Temple and Schur bounds for Cr₃Mn₂ as a 5-site fragment of the square lattice

Sites 1, 3, 5 are Cr³⁺ (s = 3/2); sites 2, 4 are Mn²⁺ (s = 5/2). H = Σ J Sᵢ·Sⱼ over 5 bonds (model values, cm⁻¹):
J = 8 on 2–3, 2–5
J = 7 on 1–2, 4–5
J = 6 on 1–4
Bound E(S), the lowest energy of total spin S, and find the ground state's spin.

Bounds are rounded outwards (lower ones down, upper ones up), and the squared elements w and the terms of Schur's sum are rounded up. Errors and differences come from the printed numbers.

With S(…) summing spins, H is H₀ = 7 S(1,5)·S(2,4) plus V = −S₁·S₄ + 8 S₂·S₃ + S₂·S₅. If S(1,5), S(2,4) and S(1,2,4,5) have spins a, b and c, H₀ has Kambe's levels ε = −3.5 a(a+1) − 3.5 b(b+1) + 3.5 c(c+1). Piece by piece,
  S₂·S(3,5) ≥ −(5/2)×(3 + 1) = −10
  −S₁·S₄ ≥ −(3/2)×(5/2) = −3.75
  7 S₂·S₃ ≥ −7×(3/2)×(5/2 + 1) = −36.75
Pairs in several pieces get their full J: 7 + 1 = 8 on 2–3. So V ≥ −10 − 3.75 − 36.75 = −50.5.

By Weyl, a sector's nth level is at least its nth ε − 50.5; ρ is this bound for n = 2. Its first Kambe state has ⟨H⟩ = η ≥ E, where each bond of V adds J × projection factors × the dot product of the groups it joins. V's squared elements w to other states follow from 6j symbols, and only nonzero ones are listed. Temple gives E ≥ η − Σw/(ρ − η) if η < ρ. The Schur complement gives E ≥ L if L < ρ and Σ w/(ε − 50.5 − L) ≤ η − L.

S = 1/2, 24 multiplets: (a, b, c) = (3, 5, 2) at ε = −126, (3, 4, 1) at −105, (3, 4, 2) at −91, (3, 3, 1) at −77, …
  η = −126 − 1×(1/2)×(1/2)×(−18) + 8×(−9/2) + 1×(1/2)×(1/2)×(−18) = −162, and ρ = −155.5.
  To (3, 4, 1) at −105: w = 8²×55/96 < 36.667
  To (3, 4, 2) at −91: w = (−2×1 + 3×8 − 2×1)²×11/96 < 45.834
  Temple: E ≥ −162 − 82.501/6.5 ≥ −174.70.
  Schur: L = −166.99 works, as 36.667/11.49 + 45.834/25.49 ≤ 3.1913 + 1.7982 = 4.9895 ≤ 4.99.

S = 3/2, 43 multiplets: (a, b, c) = (3, 5, 2) at ε = −126, (3, 4, 1) at −105, (3, 5, 3) at −105, (3, 4, 2) at −91, …
  η = −126 − 1×(1/2)×(1/2)×(−18) + 8×(−3) + 1×(1/2)×(1/2)×(−18) = −150, and ρ = −155.5.
  To (3, 4, 1) at −105: w = 8²×11/6 < 117.4
  To (3, 5, 3) at −105: w = 8²×9/8 = 72
  To (3, 4, 2) at −91: w = (−1 + 8 − 1)²×11/24 = 16.5
  To (3, 4, 3) at −70: w = 8²×1/48 < 1.334
  Temple fails, as η ≥ ρ.
  Schur: L = −167.06 works, as 117.4/11.56 + 72/11.56 + 16.5/25.56 + 1.334/46.56 ≤ 10.156 + 6.229 + 0.646 + 0.029 = 17.06 ≤ 17.06.

S = 5/2, 52 multiplets: (a, b, c) = (3, 5, 2) at ε = −126, (3, 4, 1) at −105, (3, 5, 3) at −105, (3, 4, 2) at −91, …
  η = −126 − 1×(1/2)×(1/2)×(−18) + 8×(−1/2) + 1×(1/2)×(1/2)×(−18) = −130, and ρ = −155.5.
  To (3, 4, 1) at −105: w = 8²×77/32 = 154
  To (3, 5, 3) at −105: w = 8²×16/7 < 146.3
  To (3, 4, 2) at −91: w = (−6×1 + 8 − 6×1)²×11/864 < 0.2038
  To (3, 4, 3) at −70: w = 8²×8/189 < 2.709
  Temple fails, as η ≥ ρ.
  Schur: L = −164.28 works, as 154/8.78 + 146.3/8.78 + 0.2038/22.78 + 2.709/43.78 ≤ 17.54 + 16.663 + 0.009 + 0.062 = 34.274 ≤ 34.28.

S = 7/2, 52 multiplets: (a, b, c) = (3, 5, 2) at ε = −126, (3, 5, 3) at −105, (3, 4, 2) at −91, (2, 5, 3) at −84, …
  η = −126 − 1×(1/2)×(1/2)×(−18) + 8×3 + 1×(1/2)×(1/2)×(−18) = −102, and ρ = −155.5.
  To (3, 5, 3) at −105: w = 8²×135/56 < 154.3
  To (3, 4, 2) at −91: w = (−1 − 8 − 1)²×11/24 < 45.84
  To (3, 4, 3) at −70: w = 8²×5/112 < 2.858
  Temple fails, as η ≥ ρ.
  Schur: L = −158.38 works, as 154.3/2.88 + 45.84/16.88 + 2.858/37.88 ≤ 53.577 + 2.716 + 0.076 = 56.369 ≤ 56.38.

Diagonalization certifies −163.81219 ≤ E(1/2) ≤ −163.81218. Errors from that upper end, relative to η − E ≈ −162 + 163.81218 = 1.81218, with Schur and Ritz keeping the lowest Kambe states exactly:
  Weyl: ≥ −176.5 (700%)
  Temple: ≥ −174.70 (601%)
  1 state: ≥ −166.99 (175%), ≤ −162 (100%)
  2 states: ≥ −164.59 (43%), ≤ −163.10 (39%)
  3 states: ≥ −163.97 (8.7%), ≤ −163.70 (6.2%)
  5 states: ≥ −163.8214 (0.51%), ≤ −163.801 (0.62%)
  10 states: ≥ −163.81221 (<0.01%), ≤ −163.81215 (<0.01%)
Second-order perturbation theory, −162 − 36.667/21 − 45.834/35 ≈ −165.06, is too low by 69% of η − E.

For other spins Weyl gives E(9/2) ≥ −155.5 from (3, 5, 3), E(11/2) ≥ −127.5 from (3, 5, 4), E(13/2) ≥ −92.5 from (3, 5, 5), and no less for the rest. That leaves S = 1/2, 3/2 and 5/2 open. With every sector diagonalized, E(1/2) ≤ −163.81218 and any other spin has E ≥ −156.715, so 1/2 is lowest, by at least 7.09718 cm⁻¹.